The 6hσ level of FeH²⁶⁺ at R = 1.5 bohr

An electron in ℝ³ has H = −½Δ − 26/r_A − 1/r_B in atomic units, with A and B fixed 1.5 apart. In ξ = (r_A+r_B)/1.5 and η = (r_B−r_A)/1.5, 6hσ has axial angular momentum m = 0, no node in ξ and 5 nodes in η. We enclose the 6hσ eigenvalue E.

Bounds are rounded outwards (lower ones down, upper ones up). Gaps and percentages come from the printed numbers, unless stated otherwise.

At R = 0 the level is the 6h state of charge 27, at −81/8. The levels 1sσ, 2pσ, … differ only in η nodes and never cross. At large R the first 5 go to A's n = 1 to 5, so 6hσ ends at −169/18 on A, with n = 6 and parabolic numbers n₁ = 0, n₂ = 5.

With E = −(8/9)p², 2r_Ar_B(H−E) splits into
X = −∂(ξ²−1)∂ + p²(ξ²−1) − 40.5ξ on ξ > 1 and Y = −∂(1−η²)∂ + p²(1−η²) − 37.5η on |η| < 1.
Let α be X's lowest eigenvalue, and β Y's sixth. Both grow with p, and they cancel at the p of 6hσ. So any p and λ with α ≥ λ ≥ −β prove E ≥ −(8/9)p², and the reverse inequalities prove the reverse.

For a lower bound take p = 3.48 and λ = −41.95, and put ν = 40.5/2p = 675/116 and x = 6.96(ξ−1). Expand in Laguerre functions, f = e^(−x/2) Σ cₖLₖ(x). X is the diagonal 13.92(k+1/2) − ν(ν−1) − 40.5, plus D†D with D = x d/dx + x/2 − 559/116. D†D is a sum of squares that link neighbouring k. Dropping the squares that reach k ≥ 4 can only lower X + 41.95. It leaves a diagonal tail ≥ 36.0 and this form, exact in the proof and rounded here:
−19.63c₀² − 5.711c₁² + 8.209c₂² + 22.13c₃² + (4.819c₀ + c₁)² + (3.819c₁ + 2c₂)² + (2.819c₂ + 3c₃)².
Gaussian elimination, here and below on the exact form, gives the pivots 3.59 (c₀), 3.41 (c₁), 3.03 (c₂), 7.52 (c₃). Each negative one counts an eigenvalue under λ, and with no negative pivot, α ≥ −41.95.

On series Σ (2l+1)uₗPₗ(η) of Legendre polynomials, Y − 41.95 has the form Σ [(2l+1)(l²+l−79.45)uₗ² + 37.5(l+1)(uₗ−uₗ₊₁)² + 12.1104(l+1)(l+2)(uₗ−uₗ₊₂)²/(2l+3)]. Dropping the squares that reach l ≥ 11 leaves a tail ≥ 52.55 and this symmetric 11×11 band matrix:
l | diagonal | to l+1 | to l+2 | pivot
0 | −33.88 | −37.5 | −8.074 | −33.9
1 | −105.3 | −75 | −14.53 | −63.8
2 | −150.9 | −112.5 | −20.76 | −80.6
3 | −168.2 | −150 | −26.91 | −47.1
4 | −143.8 | −187.5 | −33.03 | 193
5 | −65.41 | −225 | −39.13 | −120
6 | 78.89 | −262.5 | −45.21 | 574
7 | 301.2 | −300 | −51.29 | 256
8 | 613.4 | −337.5 | −57.37 | 224
9 | 964.2 | −375 | – | 237
10 | 1074 | – | – | 94.4
With 5 negative pivots, β ≥ 41.95 and E ≥ −(8/9)(3.48)² ≥ −10.77.

For an upper bound keep every square, but set the coefficients with k ≥ 4 or l ≥ 11 to zero, which can only raise α and β. At p = 3.45, λ = −42.1 and ν = 135/23, X + 42.1 gives
−20.08c₀² − 6.282c₁² + 7.518c₂² + 21.32c₃² + (4.870c₀ + c₁)² + (3.870c₁ + 2c₂)² + (2.870c₂ + 3c₃)² + (1.870c₃)²,
which is about −4.4 at (c₀, c₁, c₂, c₃) = (8, −6, 3, −1), so α < −42.1. Y − 42.1 gives Σ [(2l+1)(l²+l−79.6)uₗ² + 37.5(l+1)(uₗ−uₗ₊₁)² + 11.9025(l+1)(l+2)(uₗ−uₗ₊₂)²/(2l+3)]:
l | diagonal | to l+1 | to l+2 | pivot
0 | −34.17 | −37.5 | −7.935 | −34.2
1 | −106.0 | −75 | −14.28 | −64.9
2 | −152.2 | −112.5 | −20.40 | −82.6
3 | −170.0 | −150 | −26.45 | −50.7
4 | −146.0 | −187.5 | −32.46 | 171
5 | −68.20 | −225 | −38.45 | −141
6 | 75.60 | −262.5 | −44.44 | 505
7 | 297.4 | −300 | −50.41 | 233
8 | 609.1 | −337.5 | −56.38 | 173
9 | 1023 | −375 | – | 56.4
10 | 1551 | – | – | −3039
With 6 negative pivots, β < 42.1 and E < −10.58.

Keeping N Laguerre and L Legendre terms, and tuning p, gives these bounds on E. The spreads are the distances between the two bounds on α, and on β, at the true p.
N | L | α spread | β spread | lower | upper | gap/(−E) | time
0 | 0 | – | – | −510 | none | – | 8 ms
2 | 7 | 8 | 13 | −21.8 | −7.4 | 135% | 9 ms
3 | 9 | 0.7 | 2 | −11.7 | −10.2 | 14% | 9 ms
4 | 11 | 0.01 | 0.1 | −10.730 | −10.659 | 0.67% | 8 ms
5 | 13 | 6×10⁻⁵ | 0.001 | −10.67037 | −10.66986 | 0.0048% | 10 ms
5 | 15 | 6×10⁻⁵ | 2×10⁻⁶ | −10.669933 | −10.669901 | 0.00030% | 10 ms
6 | 15 | 7×10⁻⁹ | 2×10⁻⁶ | −10.6699127 | −10.6699114 | 1.2×10⁻⁵% | 10 ms
6 | 17 | 7×10⁻⁹ | 2×10⁻⁹ | −10.6699115570 | −10.6699115526 | 4.1×10⁻⁸% | 9 ms
The first row, with no squares, solves 2p + 20.25/p − 410.0625/p² = 48. With long cuts but one whole group of squares omitted, the bound is −54.9 without 37.5(1−η) (415% too low), −19.0 without D†D (78% too low) and −16.0 without p²(1−η²) (50% too low).

Uncertified, the eigenfunctions of X and Y for 6hσ have ⟨ξ⟩ = 1.509, ⟨ξ²⟩ = 2.420, ⟨η⟩ = −0.380 and ⟨η²⟩ = 0.587. So ⟨1/r_A⟩ = (4/3)(1.509 − 0.380)/(2.420 − 0.587) = 0.821, ⟨1/r_B⟩ = (4/3)(1.509 + 0.380)/(2.420 − 0.587) = 1.37. Their unrounded values give ⟨−½Δ⟩ = 12.0 and, by the virial theorem, dE/dR = −0.91.

Going through the components of 6h up to m = 4, cuts that reach a gap of 0.01% before rounding give:
level | ξ, η nodes | p | N | L | E
6hσ | 0, 5 | 3.5 | 5 | 13 | [−10.671, −10.669]
6hπ | 0, 4 | 3.4 | 5 | 12 | [−10.337, −10.336]
6hδ | 0, 3 | 3.4 | 4 | 11 | [−10.144, −10.142]
6hφ | 0, 2 | 3.4 | 4 | 10 | [−10.023, −10.022]
6hγ | 0, 1 | 3.3 | 4 | 9 | [−9.9416, −9.9414]
This proves 6hσ < 6hπ < 6hδ < 6hφ < 6hγ.